The ground-state spin of Mn₉Fe₂ as an 11-site fragment of the kagome lattice

Sites 1, 3…9, 11 are Mn²⁺ (s = 5/2); sites 2, 10 are Fe³⁺ (s = 5/2). H = Σ J Sᵢ·Sⱼ over 12 bonds (model values, cm⁻¹):
J = 6 on 3–8, 4–9
J = 4 on 2–4, 2–5, 7–10, 8–10
J = 1 on 1–3, 4–5, 5–6, 6–7, 7–8, 9–11
Without diagonalizing, which total spin from 1/2 to 55/2 has the least energy E(S)? M is the total Sᶻ.

Bounds are rounded outwards (lower ones down, upper ones up). Differences and the percentage come from the printed bounds.

Lieb–Mattis fails on the loop 2–4–5–2, with its 3 antiferromagnetic bonds. A best collinear state turns 2, 3, 6, 9, 10 down and frustrates 4–5, 7–8, for an energy −212.5 + 2×12.5 = −187.5 and |M| = 5/2. A matrix-product state certifies E(5/2) ≤ −224.13. Any sector with a lower bound above that is out.

Split H − 8.1M into solvable pieces, whose minima add up to a lower bound. S(A) sums the spins on the sites A, and a ⊗ b → c gives the sizes of two spins and of their sum. M′ is a piece's own M:
  S₁·S₃ − 3.9M′ is least at 5/2 ⊗ 5/2 → 3: −2.75 − 3.9×3 = −14.45; likewise S₉·S₁₁
  1.2 S₂·S₄ − 2.4M′ is least at 5/2 ⊗ 5/2 → 1: 1.2×(−7.75) − 2.4×1 = −11.7; likewise S₈·S₁₀
  2.8 S₂·S₅ − 3.3M′ is least at 5/2 ⊗ 5/2 → 1: 2.8×(−7.75) − 3.3×1 = −25; likewise S₇·S₁₀
  4.2 S₃·S₈ − 4.2M′ is least at 5/2 ⊗ 5/2 → 0: 4.2×(−8.75) − 4.2×0 = −36.75; likewise S₄·S₉
  0.8 S₅·S₆ − 2.4M′ is least at 5/2 ⊗ 5/2 → 2: 0.8×(−5.75) − 2.4×2 = −9.4; likewise S₆·S₇
  1.8 S₄·S(2,9) is least at 5/2 ⊗ 5 → 5/2: 1.8×(−15) = −27; likewise S₈·S(3,10)
  0.2 S₅·S(2,6) − 0.9M′ is least at 5/2 ⊗ 5 → 7/2: 0.2×(−11.5) − 0.9×(7/2) = −5.45; likewise S₇·S(6,10)
  0.5 S(2,4,5)² − 1.5M′ is least at spin 1/2: 0.5×0.75 − 1.5×(1/2) = −0.375; likewise S(7,8,10)²
Bonds in several pieces get their full J: 1.8 + 1.2 + 1 = 4 on 2–4; 2.8 + 1 + 0.2 = 4 on 2–5; 4.2 + 1.8 = 6 on 3–8; 0.8 + 0.2 = 1 on 5–6 (and bonds equivalent by symmetry). The pieces' fields total 3.9 on 1, 11; 3.3 + 2.4 + 1.5 + 0.9 = 8.1 on 2, 5, 7, 10; 4.2 + 3.9 = 8.1 on 3, 9; 4.2 + 2.4 + 1.5 = 8.1 on 4, 8; 2×2.4 + 2×0.9 = 6.6 on 6. The field missing on single spins costs at most 2×4.2×(5/2) + 1.5×(5/2) = 24.75. Subtract the squares' s(s+1) terms, 26.25. The sum is −2×14.45 − 2×11.7 − 2×25 − 2×36.75 − 2×9.4 − 2×27 − 2×5.45 − 2×0.375 − 24.75 − 26.25 = −311.25, so at M = S, E(S) ≥ −311.25 + 8.1S. That reaches −224.13 at S ≈ 10.76, and excludes S ≥ 23/2.

A moment bound minimizes ⟨H⟩ requiring only ⟨O†O⟩ ≥ 0 for spin polynomials O of a given degree (at degree 3, scalars and vectors on connected sites), and that S² acts as S(S+1) in the moments used. Optimality adds two facts about a sector's lowest state: ⟨[H, Sᵢ·Sⱼ×Sₖ]⟩ = 0, and ⟨[O, [H, O]]⟩ ≥ 0 for O = Σ c Sᵢ·Sⱼ. Certified bounds on E(S) (costs are for S = 5/2), with a dash where one wasn't run:
S | multiplets | degree 1 (30 moments, <0.1 s) ≥ | degree 2 (820, 0.9 s) ≥ | + optimality (820, 1 s) ≥ | + degree 3 (1653, 3 s) ≥ | trial ≤
1/2 | 727,650 | −260.02 | −223.57 | – | – | –
3/2 | 1,394,855 | −261.34 | −224.23 | −224.04 | −223.58 | −223.43
5/2 | 1,949,156 | −262.51 | −224.80 | −224.60 | −224.21 | −224.13
7/2 | 2,352,680 | −261.01 | −223.66 | −223.46 | −222.98 | −222.80
9/2 | 2,586,220 | −259.00 | −222.00 | – | – | –
11/2 | 2,650,165 | −256.42 | −219.73 | – | – | –
13/2 | 2,562,406 | −253.21 | −216.68 | – | – | –
15/2 | 2,353,890 | −249.30 | −212.65 | – | – | –
17/2 | 2,062,830 | −244.62 | −207.59 | – | – | –
19/2 | 1,728,705 | −239.12 | −201.51 | – | – | –
21/2 | 1,387,100 | −232.75 | −194.36 | – | – | –
The spins not listed are already excluded.

Degree 1 removes none; degree 2 removes S = 1/2 and 7/2 to 21/2; optimality removes S = 3/2. E(5/2) is enclosed to 0.08 cm⁻¹ (0.036% of 224.13). So the ground state has S = 5/2, as the collinear state suggests. The lowest level of another spin lies between −223.58 + 224.13 = 0.55 and −223.43 + 224.21 = 0.78 cm⁻¹ higher.

Uncertified mean ⟨Sᶻᵢ⟩ at M = S = 5/2 in the last relaxation (trial state in brackets): 2.05 (2.05) on {1,11}, −1.37 (−1.37) on {2,10}, −1.38 (−1.39) on {3,9}, 1.30 (1.30) on {4,8}, 1.45 (1.46) on {5,7}, −1.61 (−1.62) on {6}. Over all sites they add up to M, apart from rounding.